The best shape of cluster for the spinless t–V model on the Union Jack lattice at n = 2/3

Spinless fermions move on an infinite two-dimensional lattice with sites A and B in each cell. Each cell's bonds, with the far end's cell offset in brackets, are of two types:
  α (half-diagonals): A–B, B–A(1,0), B–A(0,1), B–A(1,1), with t = 1, V = 1
  β (sides): A–A(1,0), A–A(0,1), with t = 0.25, V = 0.25
Coordination numbers are 8 for A, and 4 for B.

  H = Σ_bonds [−t T_ij + V n_i n_j],

with T_ij = c†_i c_j + h.c. and n_i = c†_i c_i. There are n = 2/3 fermions per site, or 4/3 per cell, and e is the ground-state energy per site.

Which of these clusters of nine sites gives the highest lower bound on e? Sites are named by position, so B10 is site B of cell (1,0).
  (a) A01 B01 B10 A11 B11 A21 B21 B22 A32
  (b) A01 B10 A11 A20 B20 A21 A22 B22 A32
  (c) A01 B01 A10 A11 B11 A12 B21 A22 A23
  (d) A00 B00 A01 B01 A10 A11 A21 A22 A23
  (e) A01 B01 A02 B10 A11 B11 B20 A21 A22
  (f) A02 A03 B10 A11 B11 A12 B12 A21 A22
  (g) A00 B00 A01 B01 A10 B10 A11 B11 A12
  (h) B00 A01 B01 A10 B10 A11 B11 A12 A21
  (i) B01 B10 A11 B11 A12 B12 A21 B21 A22

Bounds are rounded outwards (lower ones down, upper ones up). Gaps come from the printed numbers.

Averaging a ground state over the lattice's symmetries keeps its energy and gives equivalent terms equal means. So if a cluster operator h has the same total coefficient, for each type of term, as one cell of H − μ Σ n_i, then 2e − (4/3)μ = ⟨h⟩, which is at least the lowest level λ of h over all sectors of particle number. Each bound has its own best μ, and a cluster's means refer to a mixture of the lowest states of h with the right density. A cell has four α bonds and two β bonds, so with the sites numbered as listed, equal weights are:
cluster | bonds | shape | weight of a bond (α, β) | of a site (A, B)
(a) | α 12 24 34 36 45 56 67 79 89, β 14 46 | three triangles, three dangling sites | 4/9, 1 | 1/4, 1/5
(b) | α 23 24 26 45 56 78 89, β 13 36 46 67 79 | four triangles, one dangling site | 4/7, 2/5 | 1/6, 1/3
(c) | α 12 24 26 45 56 58 78, β 14 34 46 68 89 | four triangles, three dangling sites | 4/7, 2/5 | 1/6, 1/3
(d) | α 12 23 25 26 34 46, β 13 15 36 56 67 78 89 | five triangles, three dangling sites | 2/3, 2/7 | 1/7, 1/2
(e) | α 12 23 25 45 48 56 68 69 78, β 13 15 58 89 | five triangles, one dangling site | 4/9, 1/2 | 1/5, 1/4
(f) | α 34 38 45 56 58 59 67 79, β 12 16 46 48 69 89 | six triangles, two dangling sites | 1/2, 1/3 | 1/6, 1/3
(g) | α 12 23 25 27 34 47 49 56 67 78 89, β 13 15 37 57 79 | eight triangles | 4/11, 2/5 | 1/5, 1/4
(h) | α 12 14 16 23 36 38 45 56 59 67 78 79, β 26 46 68 69 | eight triangles | 1/3, 1/2 | 1/5, 1/4
(i) | α 13 15 23 27 34 45 47 49 56 69 78 89, β 35 37 59 79 | eight triangles | 1/3, 1/2 | 1/4, 1/5

Upper bounds come from trial states. Uncorrelated sites, filled at random, have energy 1. A Hartree–Fock state with about equal densities on equivalent sites gives e ≤ 0.1999. Separate strips holding 13/15 of the bonds, in matrix-product states of bond dimension 50, give e ≤ 0.2332. A gap is the distance from a lower bound to 0.1999, relative to the energy 1 − 0.1999 = 0.8001 gained over the uncorrelated sites.

Each bound is at its best μ. N lists the particle numbers in one optimal mixture, with uncertified probabilities.
cluster | equal weights | optimized weights | gap | N | seconds
(a) | −0.3419 | −0.0975 | 37% | 6 (0.90), 7 (0.10) | 0.7
(b) | −0.4829 | −0.0367 | 30% | 3 (0.017), 4 (0.167), 5 (0.037), 6 (0.461), 7 (0.313), others (0.005) | 0.7
(c) | −0.6705 | −0.0268 | 28% | 4 (0.084), 5 (0.352), 6 (0.152), 7 (0.412) | 0.5
(d) | −0.6676 | 0.0371 | 20% | 3 (0.076), 4 (0.027), 5 (0.029), 6 (0.417), 7 (0.451) | 0.5
(e) | −0.4385 | −0.0245 | 28% | 5 (0.215), 6 (0.619), 7 (0.166) | 0.4
(f) | −0.4977 | 0.0422 | 20% | 4 (0.031), 5 (0.096), 6 (0.617), 7 (0.256) | 0.8
(g) | −0.2077 | 0.0725 | 16% | 5 (0.26), 6 (0.51), 7 (0.23) | 0.7
(h) | −0.0709 | 0.0277 | 22% | 5 (0.05), 6 (0.95) | 0.2
(i) | −0.0236 | 0.0660 | 17% | 5 (0.01), 6 (0.99) | 0.2

Cluster (g) is best after optimization, while with equal weights (i) is best. Reweighting helps (d) most, by 0.7047.

The weights of (a), at μ = 4.83, round to
  h = −0.62 T_12 − 0.98 T_24 − 1.11(T_34 + T_45)/2 − 1.12(T_36 + T_56)/2 − 0.16 T_67 − 0.01 T_79 − 0.41 T_14 − 0.09 T_46 + 0.26 n_1 n_2 + 0.05 n_2 n_4 + 2.01(n_3 n_4 + n_4 n_5)/2 + 1.62(n_3 n_6 + n_5 n_6)/2 + 0.03 n_6 n_7 + 0.03 n_7 n_9 − 0.15 n_1 n_4 + 0.65 n_4 n_6 − 0.41 n_1 − 2.5 n_4 − 1.89 n_6 − 0.03 n_9 − 1.74 n_2 − 2.91(n_3 + n_5)/2 − 0.18 n_7.
With 0, 1, 2, … fermions the lowest levels are about 0.00, −3.59, −5.64, −6.48, −6.624, −6.637, −6.637, −6.636, −6.621, −5.16. The proved minimum gives e ≥ [−6.6367 + 4.83 × 4/3]/2 ≥ −0.0984. A separate certificate, not shown, has less rounded coefficients, and its own minimum over all particle numbers gives −0.0975.

The weights of (i), at μ = 4.34, round to
  h = −1.32(T_13 + T_15 + T_23 + T_27 + T_56 + T_69 + T_78 + T_89)/8 − 2.68(T_34 + T_45 + T_47 + T_49)/4 − 0.5(T_35 + T_37 + T_59 + T_79)/4 + 0.82(n_1 n_3 + n_1 n_5 + n_2 n_3 + n_2 n_7 + n_5 n_6 + n_6 n_9 + n_7 n_8 + n_8 n_9)/8 + 3.18(n_3 n_4 + n_4 n_5 + n_4 n_7 + n_4 n_9)/4 + 0.5(n_3 n_5 + n_3 n_7 + n_5 n_9 + n_7 n_9)/4 − 4.34(n_3 + n_5 + n_7 + n_9)/4 − 0.9(n_1 + n_2 + n_6 + n_8)/4 − 3.44 n_4.
The levels are about 0.00, −4.10, −4.70, −5.25, −5.51, −5.655, −5.654, −5.54, −5.40, −4.18. The proved minimum gives e ≥ [−5.6552 + 4.34 × 4/3]/2 ≥ 0.0657. A separate certificate with less rounded coefficients gives 0.0660.

For (g), at μ = 4.69, h is the sum over rows of the coefficient times the average of the operators.
operators | equal share | mean at equal shares (uncertified) | optimized coefficient, rounded
T_ij on α bonds, total −4:
  T_12 | 1/11 | 0.28 | −0.5
  T_23 | 1/11 | 0.52 | −0.61
  T_25 | 1/11 | 0.71 | −0.62
  T_27 | 1/11 | 0.18 | −0.83
  T_34 | 1/11 | 0.45 | −0.26
  T_47 | 1/11 | 0.21 | −0.36
  T_49 | 1/11 | 0.72 | −0.03
  T_56 | 1/11 | 0.17 | −0.26
  T_67 | 1/11 | 0.46 | −0.37
  T_78 | 1/11 | 0.43 | −0.12
  T_89 | 1/11 | 0.29 | −0.04
T_ij on β bonds, total −0.5:
  T_13 | 1/5 | −0.11 | −0.11
  T_15 | 1/5 | −0.20 | −0.1
  T_37 | 1/5 | 0.29 | −0.11
  T_57 | 1/5 | 0.09 | −0.13
  T_79 | 1/5 | 0.08 | −0.05
n_i n_j on α bonds, total 4:
  n_1 n_2 | 1/11 | 0.44 | 0.59
  n_2 n_3 | 1/11 | 0.23 | 0.61
  n_2 n_5 | 1/11 | 0.19 | 0.54
  n_2 n_7 | 1/11 | 0.07 | 0.98
  n_3 n_4 | 1/11 | 0.37 | 0.04
  n_4 n_7 | 1/11 | 0.10 | 0.41
  n_4 n_9 | 1/11 | 0.23 | 0.11
  n_5 n_6 | 1/11 | 0.59 | −0.05
  n_6 n_7 | 1/11 | 0.11 | 0.27
  n_7 n_8 | 1/11 | 0.11 | 0.46
  n_8 n_9 | 1/11 | 0.46 | 0.04
n_i n_j on β bonds, total 0.5:
  n_1 n_3 | 1/5 | 0.62 | 0.03
  n_1 n_5 | 1/5 | 0.63 | 0.01
  n_3 n_7 | 1/5 | 0.10 | 0.15
  n_5 n_7 | 1/5 | 0.13 | 0.12
  n_7 n_9 | 1/5 | 0.10 | 0.19
n_i on A, total −4.69:
  n_1 | 1/5 | 0.96 | −0.6
  n_3 | 1/5 | 0.65 | −0.83
  n_5 | 1/5 | 0.67 | −0.67
  n_7 | 1/5 | 0.18 | −2.36
  n_9 | 1/5 | 0.55 | −0.23
n_i on B, total −4.69:
  n_2 | 1/4 | 0.48 | −3.22
  n_4 | 1/4 | 0.67 | −0.64
  n_6 | 1/4 | 0.90 | −0.39
  n_8 | 1/4 | 0.88 | −0.44
The levels are about 0.00, −4.03, −5.38, −5.88, −6.080, −6.109, −6.114, −6.104, −6.04, −4.88. The proved minimum gives e ≥ [−6.1138 + 4.69 × 4/3]/2 ≥ 0.0697. A separate certificate with less rounded coefficients gives 0.0725. Equal weights let ⟨n_1⟩ exceed ⟨n_7⟩ by 0.78, and the optimum brings both to about 0.64.

The gap 0.1274 of (g) splits among the terms of H by the difference of their uncertified means:
term | coefficient per site | mean in the bound | in the best trial state | part of the gap
T_ij on α bonds | −2 | 0.42005 | 0.35577 | 0.1286
T_ij on β bonds | −0.25 | −0.18014 | −0.09083 | −0.0223
n_i n_j on α bonds | 2 | 0.38304 | 0.40378 | 0.0415
n_i n_j on β bonds | 0.25 | 0.40634 | 0.32473 | −0.0204

Two shapes can share H, each adding its own λ. Pairing (g) with (i) gives 0.0749, and pairing it with (a), (b), (c), (d), (e), (f) or (h) gains nothing at this precision.

Result: 0.0749 ≤ e ≤ 0.1999, a gap of 16%. The lower bound comes from pairing (g) with (i), by a separate certificate that is not shown.

With V tripled, the optimized bounds become (a) 1.4912, (b) 1.5841, (c) 1.5990, (d) 1.6925, (e) 1.5968, (f) 1.6967, (g) 1.7135, (h) 1.6540 and (i) 1.7243, so now (i) is best.